A Delsarte–Yudin test of the axes through the roots of E₈ as a ground state of exp(−4r²) on ℝP⁷

N = 120 undirected axes in ℝ⁸ act as classical particles. Two at an angle θ have the distance r = sin θ. The energy E sums exp(−4r²) over all 7140 pairs, and E₀ is its minimum. The candidate is the axes through the roots of E₈, normalized.

Bounds are rounded outwards (lower ones down, upper ones up).

The Coxeter number is 30, so there are 8 × 30 roots. Each has its negative, 2 × 30 − 4 = 56 roots at 60°, as many at 120°, and the rest at 90°. Opposite points share an axis, so the counts at ± each inner product are added and halved.

With t = cos²θ, a pair has f(t) = exp(4t − 4). The zonal polynomials of ℝP⁷ are P₁ = (8t − 1)/7, P₂ = (40t² − 20t + 1)/21, P₃ = (896t³ − 840t² + 180t − 5)/231, P₄ = (3840t⁴ − 5376t³ + 2240t² − 280t + 5)/429, … Decimals are calculated from unrounded values, and then rounded.
t | partners n | f | P₁ | P₂ | P₃ | P₄
0 | 63 | 0.018315639 | −1/7 | 1/21 | −5/231 | 5/429
1/4 | 56 | 0.049787068 | 1/7 | −1/14 | 1/154 | 2/143
So E/N = ½ Σ n f = 1.9709805. The candidate's structure factors S_k = 1 + Σ n P_k are S₁ = 0, S₂ = 0, S₃ = 0, S₄ = 360/143, so it's a 3-design. Any configuration's S_k are sums of squares, and for h = Σ c_k P_k,
2E/N = 120c₀ − h(1) + Σ n (f − h) + Σ_(k≥1) c_k S_k.
A bound needs h ≤ f and c₁, c₂, … ≥ 0.

Equality needs h to touch f at each of the candidate's values of t, tangentially except at 0. That takes degree 2, which the design's strength covers. The divided differences of f at 0, 1/4, 1/4 are
order 0: 0.018315639, 0.049787068, 0.049787068
order 1: 0.12588572, 0.19914827
order 2: 0.29305022
Newton's products expand as
t = 1/8 + (7/8) P₁
t(t − 1/4) = 1/160 + (7/32) P₁ + (21/40) P₂
So h = 0.035882918 + 0.17425474 P₁ + 0.15385137 P₂. The slack f − h = t(t − 1/4)² f⁽³⁾(ξ)/6 is nonnegative, like every derivative of f.

Hence E₀/N ≥ (120c₀ − h(1))/2 ≈ (120 × 0.035882918 − 0.363989)/2. Both slack sums vanish exactly on the candidate, so it is a ground state, and 1.970980 ≤ E₀/N ≤ 1.970981. Newton's products have no negative coefficient on P₁, P₂, …, so the proof works for every f with nonnegative derivatives: the candidate is universally optimal in Cohn and Kumar's sense.

Lower degrees give 1.74 (degree 1, contacts at 0.118).